First hole band in a continuum model of twisted bilayer WSe₂ at 4.5°, with a 5 meV bias

Take a moiré period of 4.2 nm and a mass of 0.43 mₑ, rounded so that a wave p = (h, j), in reciprocal vectors 60° apart, costs 264|p|² = 264(h² + hj + j²) meV. Summing over g = (1, 0), (−1, 1), (0, −1), and with illustrative couplings, one valley's holes see −16 Σ cos(g·r + 108°) + 2.5 in layer 1 and −16 Σ cos(g·r − 108°) − 2.5 in layer 2. Tunnelling out of layer 2 multiplies by −9 Σ exp(iq·r), over q = (−1/3, −1/3), (2/3, −1/3), (−1/3, 2/3). Bloch vector k has p = k + G + K in layer 1 and k + G − K in layer 2, with K = (1/3, 1/3). G is any reciprocal vector. With bands E₁(k) ≤ E₂(k) ≤ …, bound the first one's width W and the gap Δ = min E₂ − max E₁, and test whether the band is topological.

Bounds not marked as approximate are rounded outwards (lower ones down, upper ones up), scaled squared distances up and margins down. Percentages and bounds on W and Δ come from the printed numbers.

The potential is at least −49.5 and the tunnelling at most 27 in norm, so H ≥ 264|p|² − 76.5. Using that on the waves beyond a cutoff, in the Schur complement, gives a lower matrix to set against Ritz's. At Γ and ±K, combine each wave with its turns by 120°, which takes (1, 0) to (−1, 1), and by 240°, weighted by 1, ωᵐ and ω²ᵐ, with ω = exp(2πi/3). H conserves this rotation index m, and the waves with |p|² ≤ 1/3 give these small matrices:

k | m | layer: diagonal entry | size of coupling | lowest level ≤ | with more waves
Γ | 0 | 1: 88 + 2.5 − 16 cos 108° ≈ 95.44; 2: 88 − 2.5 − 16 cos 108° ≈ 90.44 | 18 | 74.8 | [74.4, 74.5]
Γ | 1 | 1: 88 + 2.5 − 16 cos 228° ≈ 101.21; 2: 88 − 2.5 − 16 cos 228° ≈ 96.21 | 9 | 89.4 | [87.6, 87.7]
Γ | 2 | 1: 88 + 2.5 − 16 cos 348° ≈ 74.85; 2: 88 − 2.5 − 16 cos 348° ≈ 69.85 | 9 | 63.1 | [62.5, 62.6]
K | 0 | 1: 88 + 2.5 − 16 cos 108° ≈ 95.44; 2: −2.5 | 9√3 | −4.9 | [−6.4, −6.3]
K | 1 | 1: 88 + 2.5 − 16 cos 348° ≈ 74.85 | – | 74.9 | [72.9, 73.0]
K | 2 | 1: 88 + 2.5 − 16 cos 228° ≈ 101.21 | – | 101.3 | [99.4, 99.5]
−K | 0 | 1: 2.5; 2: 88 − 2.5 − 16 cos 108° ≈ 90.44 | 9√3 | −0.1 | [−1.6, −1.5]
−K | 1 | 2: 88 − 2.5 − 16 cos 348° ≈ 69.85 | – | 69.9 | [67.9, 68.0]
−K | 2 | 2: 88 − 2.5 − 16 cos 228° ≈ 96.21 | – | 96.3 | [94.4, 94.5]

In the whole zone |k| ≤ 1/√3, and one lower matrix serves for all levels below 76 if the omitted waves lie higher:

waves | omitted waves at least | upper − lower for E₁ and E₂ at the corners
24 | 264(√(13/3) − 1/√3)² − 76.5 ≈ 521 | up to about 0.10
42 | 264(√(19/3) − 1/√3)² − 76.5 ≈ 916 | up to about 0.00034

The rotations and a mirror with complex conjugation leave 1/6 of the zone, a triangle with corners Γ = (0, 0), K′ = (2/3, −1/3) and K = (1/3, 1/3) (K′ is equivalent to −K). Cut it into cells, and let μ ≤ E₁ be the lower matrix's least eigenvalue. For any point c, μ − 264|k − c|² is concave in k, so its least value at the corners bounds the whole cell. With rounded entries, four triangles give E₁ ≥ −12.8:

corners | μ there | c | 264 × squared distance to c | least difference
Γ, (1/3, −1/6), (1/6, 1/6) | 62.5, 18.8, 14.4 | (0.23, 0.03) | 16.1, 7.7, 3.8 | 10.6
(1/6, 1/6), (1/3, −1/6), K | 14.4, 18.8, −6.4 | (0.33, 0.18) | 7.7, 31.5, 6.4 | −12.8
(1/3, −1/6), (1/2, 0), K | 18.8, 10.5, −6.4 | (0.33, 0.18) | 31.5, 8.2, 6.4 | −12.8
(1/3, −1/6), K′, (1/2, 0) | 18.8, −1.6, 10.5 | (0.63, −0.26) | 18.3, 1.1, 13.4 | −2.9

From above, freeze each cell's lowest state at its centre. Its energy is convex in k, so the corners prove E₁ ≤ 71.9:

corners | frozen state's energy there
Γ, (1/6, −1/12), (1/6, 1/6) | 71.9, 54.0, 20.7
(1/6, −1/12), (1/3, −1/6), (1/6, 1/6) | 46.4, 29.4, 36.4
(1/6, 1/6), (1/3, −1/6), K | 15.0, 54.8, −4.1
(1/3, −1/6), K′, K | 23.8, 12.9, 57.9

E₂ is bounded from below like E₁, after adding to the lower matrix a large multiple of the projector on the centre's lowest state, which has rank one. Conversely, E₁ ≤ −6.315 at K, E₁ ≥ 62.569 at Γ and E₂ ≤ 27.014 at (1/2, −1/64), found by the bisection below, so Δ ≤ −35.555 and W ≥ 68.884. The slack is the distance to that, as a share of it. Now bisect the worst cell repeatedly, each half keeping its parent's bound if that is better. Here the corner values and distances aren't rounded.

triangles, at most | min E₁ ≥ | max E₁ ≤ | min E₂ ≥ | W ≤ | slack | time
4 | −12.7 | 71.9 | 19.8 | 84.6 | 23% | 80 ms
16 | −6.317 | 62.579 | 25.526 | 68.896 | 0.017% | 0.3 s
64 | −6.317 | 62.579 | 26.993 | 68.896 | 0.017% | 0.9 s

So 68.884 ≤ W ≤ 68.896 and −35.586 ≤ Δ ≤ −35.555 meV. The bands overlap in energy, so these bounds don't show that band 1 is separate, or decide its Chern number.

As the bias (half of which is added to layer 1, and half taken from the last layer) varies from its 5 meV, these are the lowest state's m and the least margin by which it lies below the next:

bias | Γ | K | −K
0 | 2, by 11 | 0, by 74 | 0, by 74
5 | 2, by 11 | 0, by 79 | 0, by 69
15 | 2, by 13 | 0, by 89 | 0, by 59
40 | 2, by 16 | 0, by 113 | 0, by 36
80 | 2, by 18 | 0, by 152 | 0, by 2.0